Self-gravitating matter in 3D: 10 spin-polarized fermions

In the 3D continuum, with ħ = G = m = 1, 10 spin-polarized fermions have H = Σ pᵢ²/2 − Σ 1/rᵢⱼ, with 45 pairs. Bound the lowest energy E at zero total momentum.

Final and intermediate bounds are rounded outwards (lower ones down, upper ones up). Gaps come from the printed bounds.

1. Pairs. Since Σ pᵢ² = Σ (pᵢ − pⱼ)²/10, H is 1/5 of a sum over pairs of −∇² − 5/r, whose lowest even and odd levels are −25/4 and −25/16. Ignoring the Pauli principle, E ≥ −9·(25/4) = −56.25.
But all pairs are odd in space, and E ≥ −(1/5)(45·(25/16)) = −225/16 ≥ −14.07.

2. Each particle as a nucleus. Following Lévy-Leblond, H = Σᵢ Σⱼ (pⱼ²/18 − 1/(2rᵢⱼ)) over j ≠ i. For each i the other 9 are independent fermions with levels −9/(8n²), where n = 1, 2, 3, … has 1, 4, 9, … orbitals.
For ten choices of i they fill the shells as 1, 4, 4, and Σ 1/n² = 1 + 4/4 + 4/9 = 22/9.
So E ≥ −(9/8)·(10·(22/9)) = −27.5.

3. A determinant. Fill the unit oscillator's orbitals, labelled by Cartesian quanta: (0,0,0) (1,0,0) (0,1,0) (0,0,1) (2,0,0) (1,1,0) (1,0,1) (0,2,0) (0,1,1) (0,0,2) for all spins parallel. The pair distribution follows from the form factors ⟨a|e^(ik·r)|b⟩, quoted without e^(−x/2), where x = k²/2. Each mode contributes the Laguerre polynomial Lₙ(y) on the diagonal, and the squared modulus (m!/n!)y^(n−m)[Lₘ^(n−m)(y)]² between m < n quanta, with y half the square of that component of k.
Averaged over directions, the square of the diagonal form factors' sum is 100 − 100x + 35x² − 5x³ + x⁴/4.
Exchange removes the sum of all squared moduli, 10 + 5x² − x³ + x⁴/4.
Halving the rest, Σ⟨e^(ik·rᵢⱼ)⟩ = (45 − 50x + 15x² − 2x³)e^(−x). By Fourier transformation, xʲe^(−x) adds to ⟨rˢ⟩ the Gaussian's value times (−s/2)(1 − s/2)…(j − 1 − s/2).
In Σ⟨1/rᵢⱼ⟩ the powers of x count as 1, 1/2, 3/4, 15/8 times √(2/π), which gives (45 − 25 + 45/4 − 15/4)·√(2/π) ≥ 21.941.
No particle can lose a quantum, so the centre of mass is in its ground state, and the relative motion has the oscillator energy 15 + 27/2 = 57/2, half of it kinetic.
The best dilation gives E ≤ −21.941²/57 ≤ −8.44. Jensen's inequality with Σ⟨rᵢⱼ²⟩ = 285 would have given only −45³/(285·57) ≤ −5.60.

Result: −14.07 ≤ E ≤ −8.44. Relative to the trial state's total binding, 8.44, the gaps are 566% (pairs), 66.7% (even and odd pairs) and 226% (Lévy-Leblond). As bosons in one Gaussian, the 10 would reach −(45·√(2/π))²/27 ≤ −47.74, so the Pauli principle costs at least 33.67.

Second case. With ħ = G = m = 1, 10 fermions (9 up, 1 down) have H = Σ pᵢ²/2 − Σ 1/rᵢⱼ, with 45 pairs.

1. Pairs. Since Σ pᵢ² = Σ (pᵢ − pⱼ)²/10, H is 1/5 of a sum over pairs of −∇² − 5/r, whose lowest even and odd levels are −25/4 and −25/16. Ignoring the Pauli principle, E ≥ −9·(25/4) = −56.25.
The swaps of internal states sum to at least the total content (column − row) of the Young diagram with rows 9, 1, which is 36 − 1 = 35. So on average at least 40 pairs are odd in space, and E ≥ −(1/5)(5·(25/4) + 40·(25/16)) = −18.75.

2. Each particle as a nucleus. Following Lévy-Leblond, H = Σᵢ Σⱼ (pⱼ²/18 − 1/(2rᵢⱼ)) over j ≠ i. For each i the other 9 are independent fermions with levels −9/(8n²), where n = 1, 2, 3, … has 1, 4, 9, … orbitals.
For nine choices of i they fill the shells as 2, 4, 3, and Σ 1/n² = 2 + 4/4 + 3/9 = 10/3.
For one choice of i they fill the shells as 1, 4, 4, and Σ 1/n² = 1 + 4/4 + 4/9 = 22/9.
So E ≥ −(9/8)·(9·(10/3) + 22/9) = −36.5.

3. A determinant. Fill the unit oscillator's orbitals, labelled by Cartesian quanta: (0,0,0) (1,0,0) (0,1,0) (0,0,1) (2,0,0) (1,1,0) (1,0,1) (0,2,0) (0,0,2) for spin up; (0,0,0) for spin down.
Averaged over directions, the square of the diagonal form factors' sum is 100 − 260x/3 + 413x²/15 − 397x³/105 + 27x⁴/140.
Exchange removes the sum of all squared moduli, 9 + 59x²/15 − 5x³/7 + 27x⁴/140 (spin up) and 1 (spin down).
Halving the rest, Σ⟨e^(ik·rᵢⱼ)⟩ = (45 − 130x/3 + 11.8x² − 23x³/15)e^(−x).
In Σ⟨1/rᵢⱼ⟩ the powers of x count as 1, 1/2, 3/4, 15/8 times √(2/π), which gives (45 − 65/3 + 8.85 − 23/8)·√(2/π) ≥ 23.384.
No particle can lose a quantum, so the centre of mass is in its ground state, and the relative motion has the oscillator energy 13 + 27/2 = 53/2, half of it kinetic.
The best dilation gives E ≤ −23.384²/53 ≤ −10.31. Jensen's inequality with Σ⟨rᵢⱼ²⟩ = 265 would have given only −45³/(265·53) ≤ −6.48.

Result: −18.75 ≤ E ≤ −10.31. Relative to the trial state's total binding, 10.31, the gaps are 446% (pairs), 81.9% (even and odd pairs) and 254% (Lévy-Leblond). As bosons in one Gaussian, the 10 would reach −(45·√(2/π))²/27 ≤ −47.74, so the Pauli principle costs at least 28.99.